Density-matrix bounds for disiloxane (H₃SiOSiH₃) as its Si–O bonds stretch, (4e, 4o)

The model geometry is D3d, with these bond lengths in Å: each Si–O 1.62; Si1–H1, Si1–H2, Si1–H3, Si2–H4, Si2–H5, Si2–H6 1.46. Angles: Si1–O–Si2 180°, H1–Si1–O 107°. Dihedrals: H1–Si1–Si2–H4 60°, H3–Si1–Si2–H4 180°. From there Si1–O and Si2–O are set to r = 1.4, 1.62, 1.9, 2.3, 2.8, 3.2 and 4.1 Å, the pieces moving rigidly. At each point H is the Coulomb Hamiltonian of 4 electrons in the 4 natural orbitals of a ¹Ag CASSCF/6-31G solution, with 19 inner orbitals (7 ag, 2 bg, 3 au, 7 bu) kept full. This finite model is defined by its integrals in double precision, and its lower bounds say nothing about the continuum.

Orbitals at 1.62 Å (C2h labels; main atomic weights):
1 (ag): mainly s; O 2s 78%, Si 3p 19%
2 (bu): σ(Si–O); O 2p 75%, Si 3p 19%
3 (bu): σ*(Si–O); Si 3p 39%, Si 3s 23%, non-valence 15%
4 (ag): σ*(Si–O); Si 3p 41%, O 2s 17%, non-valence 26%

E(r) is H's lowest singlet eigenvalue, in millihartree (mEh) from −656.110 hartree. The correlation energy will mean its depth below the restricted Hartree–Fock solution of H that is reached from Φ, the closed-shell determinant of these orbitals with most weight in that state. How do the lower bounds hold up along this path, and do MP2 or coupled cluster fall below them?

Energy bounds are rounded outwards (lower ones down, upper ones up), and MP2, CCSD and CCSD(T) energies towards E. The bounds' gaps, and the percentages that follow, come from the printed numbers, and are rounded up where marked ≤.

⟨H⟩ is linear in the one- and two-electron density matrices (the moments), so its minimum under conditions that every state obeys is a lower bound, here certified in interval arithmetic. The minimizing moments are called the optimum. With annihilators a, occupations n = a†a and their total N, ⟨B†B⟩ ≥ 0 for any linear combination B of monomials aa (D), a†a† (Q) or a†a (G). For aaa (T1) or a†aa (T2), the three-electron terms cancel in ⟨B†B + BB†⟩ ≥ 0. The moments are spin-invariant, and obey the sum rules ⟨X(N − 4)⟩ = ⟨XS_z⟩ = 0 for X = 1 or a†a.

Full CI gives the trial state Ψ (¹Ag), which is numerically exact, so the gaps below are the lower bounds' own slack.
r | natural occupations | weight of Φ | correlation energy | E ≤
1.4 Å | 1.99 1.99 0.01 0.01 | 0.99 | 25.6 | 121.625
1.62 Å | 1.99 1.98 0.01 0.01 | 0.99 | 31.0 | −30.786
1.9 Å | 1.99 1.97 0.02 0.01 | 0.98 | 38.0 | 1.455
2.3 Å | 1.99 1.94 0.05 0.02 | 0.96 | 47.7 | 138.625
2.8 Å | 1.99 1.72 0.23 0.06 | 0.85 | 68.0 | 264.180
3.2 Å | 1.98 1.25 0.75 0.02 | 0.62 | 114 | 295.515
4.1 Å | 1.97 1.02 0.98 0.03 | 0.50 | 170 | 304.223

Lower bounds, with each gap as a share of the correlation energy:
r | DQ | DQG | DQG+T1 | DQG+T1+T2
1.4 Å | 78.1 (170%) | 121.420 (0.80%) | 121.574 (0.20%) | 121.624 (≤ 0.0040%)
1.62 Å | −82.9 (168%) | −31.068 (0.91%) | −30.863 (0.25%) | −30.787 (≤ 0.0033%)
1.9 Å | −59.9 (161%) | 0.823 (1.7%) | 1.344 (0.29%) | 1.454 (≤ 0.0027%)
2.3 Å | 75.7 (132%) | 137.361 (2.6%) | 138.515 (0.23%) | 138.624 (≤ 0.0021%)
2.8 Å | 227.7 (54%) | 262.185 (2.9%) | 264.166 (0.021%) | 264.179 (≤ 0.0015%)
3.2 Å | 269.0 (23%) | 293.21 (2.0%) | 295.509 (0.0053%) | 295.513 (≤ 0.0018%)
4.1 Å | 284.1 (12%) | 304.168 (0.032%) | 304.222 (≤ 0.00059%) | 304.222 (≤ 0.00059%)
mean seconds | 0.01 | 0.02 | 0.02 | 0.05

Next is the DQG optimum, uncertified. An eigenvalue is the least value of a condition's mean square over B with coefficients of norm 1 (– if above −10⁻⁵).
r | DQG gap | largest difference from Ψ's occupations | T1 eigenvalue | T2 eigenvalue | gap closed by T1
1.4 Å | 0.205 | 0.0003 | −0.00016 | −0.00027 | 75%
1.62 Å | 0.282 | 0.0005 | −0.00043 | −0.00063 | 73%
1.9 Å | 0.632 | 0.0006 | −0.0011 | −0.0016 | 82%
2.3 Å | 1.264 | 0.0021 | −0.0020 | −0.0032 | 91%
2.8 Å | 1.995 | 0.012 | −0.0041 | −0.0062 | 99.3%
3.2 Å | 2.305 | 0.024 | −0.0062 | −0.0093 | 99.7%
4.1 Å | 0.055 | 0.0017 | −0.00054 | −0.0012 | 98%

At 1.62 Å, Ψ has the leading weights |2200⟩ 0.989, |1111⟩ 0.0049, |2020⟩ 0.0045 (digits are occupations of that point's natural orbitals, in order). The DQG optimum violates T1, for example on orbitals 1 [mainly s], 2 [σ(Si–O)] and 3, 4 [σ*(Si–O)]. Take B₁ = a₄↑a₃↑a₂↓ and B₂ = a₄↓a₄↑a₁↑ (braces are anticommutators).
rounded mean of | Ψ | DQG
{B₁†, B₁} = n₂↓n₃↑n₄↑ + (1−n₂↓)(1−n₃↑)(1−n₄↑) = 1 − n₂↓ − n₃↑ − n₄↑ + n₂↓n₃↑ + n₂↓n₄↑ + n₃↑n₄↑ | 0.00105 | 0.00094
{B₂†, B₂} = n₁↑n₄↑n₄↓ + (1−n₁↑)(1−n₄↑)(1−n₄↓) | 0.00080 | 0.00066
{B₁†, B₂} = −[n₄↑ + (1−n₄↑)]a†₂↓a†₃↑a₄↓a₁↑ = −a†₂↓a†₃↑a₄↓a₁↑ | 0.00090 | 0.00089
In the last column the cross term's size exceeds the Cauchy–Schwarz limit √(0.00094×0.00066) = 0.00079. For B = B₁ − B₂, ⟨B†B + BB†⟩ = 0.00094 + 0.00066 − 2×0.00089 = −0.00018, against 0.00005 in Ψ. Alone, this 2×2 block gives E ≥ −31.065, closing 1.1% of the gap.

At 3.2 Å, where the DQG gap is largest in mEh, Ψ has the leading weights |2200⟩ 0.617, |2020⟩ 0.370, |0202⟩ 0.0062. The DQG optimum violates T2, for example on orbitals 1 [O 2s], 2 [σ(Si–O)] and 4 [O 2p]. Take B₁ = a†₄↓a₂↑a₁↓ and B₂ = a†₂↓a₄↑a₁↓.
rounded mean of | Ψ | DQG
{B₁†, B₁} = n₁↓n₂↑(1−n₄↓) + (1−n₁↓)(1−n₂↑)n₄↓ = n₄↓ + n₁↓n₂↑ − n₁↓n₄↓ − n₂↑n₄↓ | 0.6212 | 0.6387
{B₂†, B₂} = n₁↓(1−n₂↓)n₄↑ + (1−n₁↓)n₂↓(1−n₄↑) | 0.0010 | 0.0002
{B₁†, B₂} = −[n₁↓ + (1−n₁↓)]a†₂↑a†₂↓a₄↓a₄↑ = −a†₂↑a†₂↓a₄↓a₄↑ | 0.0224 | 0.0343
In the last column the cross term's size exceeds the Cauchy–Schwarz limit √(0.6387×0.0002) = 0.0113. For B = B₁ − 12B₂, ⟨B†B + BB†⟩ = 0.6387 + 144×0.0002 − 24×0.0343 = −0.1557, against 0.2276 in Ψ. Alone, this 2×2 block gives E ≥ 293.612, closing 17% of the gap.

That optimum also violates T1, for example on orbitals 2 [σ(Si–O)], 3 [nonbonding] and 4 [O 2p]. Take B₁ = a₄↓a₄↑a₃↑ and B₂ = a₃↑a₂↓a₂↑.
rounded mean of | Ψ | DQG
{B₁†, B₁} = n₃↑n₄↑n₄↓ + (1−n₃↑)(1−n₄↑)(1−n₄↓) = 1 − n₃↑ − n₄↑ − n₄↓ + n₃↑n₄↑ + n₃↑n₄↓ + n₄↑n₄↓ | 0.6212 | 0.6388
{B₂†, B₂} = n₂↑n₂↓n₃↑ + (1−n₂↑)(1−n₂↓)(1−n₃↑) | 0.0010 | 0.0003
{B₁†, B₂} = [n₃↑ + (1−n₃↑)]a†₄↑a†₄↓a₂↓a₂↑ = a†₄↑a†₄↓a₂↓a₂↑ | −0.0224 | −0.0343
In the last column the cross term's size exceeds the Cauchy–Schwarz limit √(0.6388×0.0003) = 0.0138. For B = B₁ + 12B₂, ⟨B†B + BB†⟩ = 0.6388 + 144×0.0003 − 24×0.0343 = −0.1412, against 0.2276 in Ψ. Alone, this 2×2 block gives E ≥ 293.565, closing 15% of the gap.

At 4.1 Å, Ψ has the leading weights |2200⟩ 0.503, |2020⟩ 0.485, |0202⟩ 0.0064. The DQG optimum violates T1, for example on orbitals 2, 3 [nonbonding] and 4 [O 2p]. Take B₁ = a₃↑a₂↓a₂↑ and B₂ = a₄↓a₃↑a₂↑.
rounded mean of | Ψ | DQG
{B₁†, B₁} = n₂↑n₂↓n₃↑ + (1−n₂↑)(1−n₂↓)(1−n₃↑) = 1 − n₂↑ − n₂↓ − n₃↑ + n₂↑n₂↓ + n₂↑n₃↑ + n₂↓n₃↑ | 0.00001 | 0.00004
{B₂†, B₂} = n₂↑n₃↑n₄↓ + (1−n₂↑)(1−n₃↑)(1−n₄↓) | 0.00005 | 0.00001
{B₁†, B₂} = −[n₂↑n₃↑ − (1−n₂↑)(1−n₃↑)]a†₂↓a₄↓ = (1 − n₂↑ − n₃↑)a†₂↓a₄↓ | 0.00000 | −0.00027
In the last column the cross term's size exceeds the Cauchy–Schwarz limit √(0.00004×0.00001) = 0.00002. For B = B₁ + B₂, ⟨B†B + BB†⟩ = 0.00004 + 0.00001 − 2×0.00027 = −0.00049, against 0.00006 in Ψ. Alone, this 2×2 block gives E ≥ 304.181, closing 24% of the gap.

MP2, CCSD (iterated from the CISD amplitudes) and CCSD(T) are floating-point values for the same H, on the restricted Hartree–Fock solution that Φ relaxes to. A value below a lower bound is marked with the first rung that shows it. Unmarked values lie above E.
r | HOMO–LUMO gap (hartree) | MP2 | CCSD | CCSD(T)
1.4 Å | 1.85 | 126.3 | 121.644 | 121.632
1.62 Å | 1.56 | −24.6 | −30.762 | −30.773
1.9 Å | 1.18 | 9.8 | 1.508 | 1.485
2.3 Å | 0.74 | 150.6 | 138.721 | 138.678
2.8 Å | 0.23 | 286.2 | 265.14 | 264.55
3.2 Å | 0.15 | 340.7 | 297.43 | 295.357 < DQG+T1
4.1 Å | 0.08 | 316.1 | 304.51 | 303.90 < DQG
CCSD(T) is below this H's exact energy at 3.2 Å and 4.1 Å, at 4.1 Å by at least 304.222 − 303.90 = 0.322 mEh (0.19% of the correlation energy).

One point's lower bound and another's upper bound enclose E(4.1 Å) − E(1.62 Å), which the trial energies put at 335.009.
conditions | at least | at most | width over that
DQG | 304.168 − (−30.786) = 334.954 | 304.223 − (−31.068) = 335.291 | 0.10%
DQG+T1 | 304.222 − (−30.786) = 335.008 | 304.223 − (−30.863) = 335.086 | 0.023%
DQG+T1+T2 | 304.222 − (−30.786) = 335.008 | 304.223 − (−30.787) = 335.01 | 0.00060%
DQG proves that 1.62 Å is the lowest of these points in this orbital space, whereas DQ cannot rule out 1.9 Å.